A waveguide of width 4 with two bulges

x | 0 | 6 | 7 | 8 | 11 | 12 | 13 | 15 | 19
ceiling | 4 | 7 | 8 | 5 | 2 | 5 | 5 | 8 | 4
floor | 0 | 0 | 0 | 0 | 0 | 0 | 0 | 0 | 0

Two hard walls run straight between these heights, and level beyond them. Bound the eigenvalues λₙ of −∇² below the continuum.

Bounds are rounded outwards (lower ones down, upper ones up), and all levels with the potential V are rounded down. Gaps and percentages come from the printed numbers.

The continuum's edge is π²/16 = 0.6168503. A cross-section of width w costs at least V = π²/w², so the lowest level of −f″ + Vf is a lower bound. Trial states f(x) times the local transverse ground state instead see W = V + (π²(a² + ab + b²)/3 + (a − b)²/4)/w², where a and b are the floor's and ceiling's slopes. So every level of −f″ + Wf is an upper bound (Born–Huang).

x | w | a, b | Ww²
0 to 6 | 4 to 7 | 0, 1/2 | 13π²/12 + 1/16 = 10.75
6 to 7 | 7 to 8 | 0, 1 | 4π²/3 + 1/4 = 13.41
7 to 8 | 8 to 5 | 0, −3 | 4π² + 9/4 = 41.73
8 to 11 | 5 to 2 | 0, −1 | 4π²/3 + 1/4 = 13.41
11 to 12 | 2 to 5 | 0, 3 | 4π² + 9/4 = 41.73
12 to 13 | 5 | 0, 0 | π² = 9.870
13 to 15 | 5 to 8 | 0, 3/2 | 7π²/4 + 9/16 = 17.83
15 to 19 | 8 to 4 | 0, −1 | 4π²/3 + 1/4 = 13.41

At the energy edge − κ², the solution that decays on the left starts with f′/f = κ. By Sturm, a level lies lower exactly if f has a node or ends with f′/f < −κ. In unit steps, integrate with each step's least V at κ = 0.56, and with its largest W at κ = 0.37. The integration carries unrounded values.

to x | w there | least V | f′/f | largest W | f′/f
1 | 9/2 | 0.487 | 0.480 | 0.672 | 0.409
2 | 5 | 0.395 | 0.388 | 0.531 | 0.327
3 | 11/2 | 0.326 | 0.297 | 0.430 | 0.208
4 | 6 | 0.274 | 0.206 | 0.356 | 0.064
5 | 13/2 | 0.234 | 0.111 | 0.299 | −0.121
6 | 7 | 0.201 | 0.005 | 0.255 | −0.420
7 | 8 | 0.154 | −0.151 | 0.274 | −1.169
8 | 5 | 0.154 | −0.366 | 1.669 | −2.064
9 | 4 | 0.395 | −0.431 | 0.838 | node
10 | 3 | 0.617 | −0.240 | 1.490 | –
11 | 2 | 1.097 | 0.488 | 3.352 | –
12 | 5 | 0.395 | 0.391 | 10.432 | –
13 | 5 | 0.395 | 0.348 | 0.395 | –
14 | 13/2 | 0.234 | 0.204 | 0.713 | –
15 | 8 | 0.154 | 0.039 | 0.422 | –
16 | 7 | 0.154 | −0.114 | 0.274 | –
17 | 6 | 0.201 | −0.248 | 0.372 | –
18 | 5 | 0.274 | −0.370 | 0.536 | –
19 | 4 | 0.395 | −0.439 | 0.838 | –

The first ends above −0.56 with no node, so no level is below 0.3032. The second has a node, so λ₁ ≤ 0.4800. These and finer steps give these levels, where with V only the first is a bound:

step | levels with V | with W
1 | 0.3051, 0.3177, 0.5483, 0.6041 | 0.4755, 0.5574
1/4 | 0.3346, 0.3443, 0.5853 | 0.4375, 0.4933
1/32 | 0.3436, 0.3541, 0.5952 | 0.4277, 0.4779

Cutting off a lead 1.5 widths down with a Robin wall of coefficient κ leaves a tail that costs at least its threshold minus κ². So λₙ is at least the smaller of that and the cut region's n-th level, which finite elements bound by Lehmann–Goerisch. The same functions, with tails that decay at the rate κ, give upper bounds. Binding is the edge minus the upper bound.

n | κ | lower | upper | binding/edge | gap/binding
1 | 0.4781 | 0.388202 | 0.388209 | 37.1% | 0.0031%
2 | 0.4457 | 0.418138 | 0.418141 | 32.2% | 0.0015%

Neumann cuts at x = 0 and 19 leave level 3 at or above 0.6253, so exactly two levels lie below the edge. Of the binding energies of the first two, in steps of 1/32, V gives 120% and 132%, and W gives 83% and 70%. The stepped V also has one spurious level.